Frustrating spins 1 on a 9-site fragment of the kagome lattice

All 9 sites have spin s = 1. H = Σ J Sᵢ·Sⱼ over 11 bonds:
J = 1 on 1–5, 2–3, 3–4, 3–6, 4–5, 5–7, 7–8, 7–9
J = x on 2–6, 4–7, 8–9
As x rises from 0, bound the first point x* at which the ground state's total spin changes.

Bounds are rounded outwards (lower ones down, upper ones up), and the intercepts and slopes of the states' lines are rounded up. Percentages come from the printed bounds.

Write H = A + xB. For x ≤ 0, Lieb–Mattis applies to the sublattices {1,2,4,6,7} and {3,5,8,9}, of spins 5×1 = 5 and 4×1 = 4, so S = 1. Let E be the lowest energy with S = 1, and F that of the other 9 sectors. Certified diagonalization (0.6 s) gives, at x = 0:
S | multiplets | energy ≥ | slope ⟨B⟩ ≤
0 | 232 | −10.017 | 2.877
1 | 603 | −10.603 | 2.831
2 | 750 | −10.447 | 2.664
3 | 672 | −10.137 | 2.363
4 | 468 | −9.152 | 2.341
The 5 sectors left out have energy ≥ −7.092.

Split B into solvable pieces:
  S₂·S₆ ≥ −1×(1 + 1) = −2
  S₄·S₇ ≥ −1×(1 + 1) = −2
  S₈·S₉ ≥ −1×(1 + 1) = −2
So B ≥ −2 − 2 − 2 = −6. By Weyl, F ≥ −10.447 − 6x while E's state at x = 0 gives E ≤ −10.602 + 2.831x, so x* ≥ 0.155/8.831 ≥ 0.0175.

E and F are concave, so they lie above their chords and below their states' lines ⟨A⟩ + x⟨B⟩. The spin holds while one of E's lines is under F's chords, and has changed once one of F's lines is under E's chords. A coarse scan first finds the spin changed at x = 0.5, so start there.
x = 0.5: E ≥ −9.222 with line −10.555 + 2.668x, and F ≥ −9.224 (S = 0) with line −9.571 + 0.695x.
  −10.555 + 2.668x minus F's chord is −0.108 at 0 and 0.003 at 0.5, so x* ≥ 0.5×0.108/0.111 ≥ 0.486.
  −9.571 + 0.695x minus E's chord is 1.032 at 0 and −0.0015 at 0.5, so x* ≤ 0.5×1.032/1.0335 ≤ 0.500.
x = 0.49: E ≥ −9.2482 with line −10.5577 + 2.6727x, and F ≥ −9.2305 (S = 0) with line −9.5728 + 0.6987x.
  [0, 0.49] is safe: at worst, at 0.49, −9.248 < −9.231.
  −10.5577 + 2.6727x minus F's chord is −0.017577 at 0.49 and 0.00265 at 0.5, so x* ≥ 0.49 + 0.01×0.017577/0.020227 ≥ 0.4986.
  −9.571 + 0.695x minus E's chord is 0.01775 at 0.49 and −0.0015 at 0.5, so x* ≤ 0.49 + 0.01×0.01775/0.01925 ≤ 0.4993.

So 0.4986 ≤ x* ≤ 0.4993. The width is 0.14% of the lower end, and Weyl's bound reached 3.5% of that end. To first order in x, S = 2 would cross at (−10.447 + 10.603)/(2.831 − 2.664) ≈ 0.934. Classical spins start to cant near 0.500. Further diagonalization finds a ground state with S = 0 at x = 0.501; S = 1 at x = 1; S = 0 at x = 1.5; S = 1 at x = 2, 3, 5 and 10.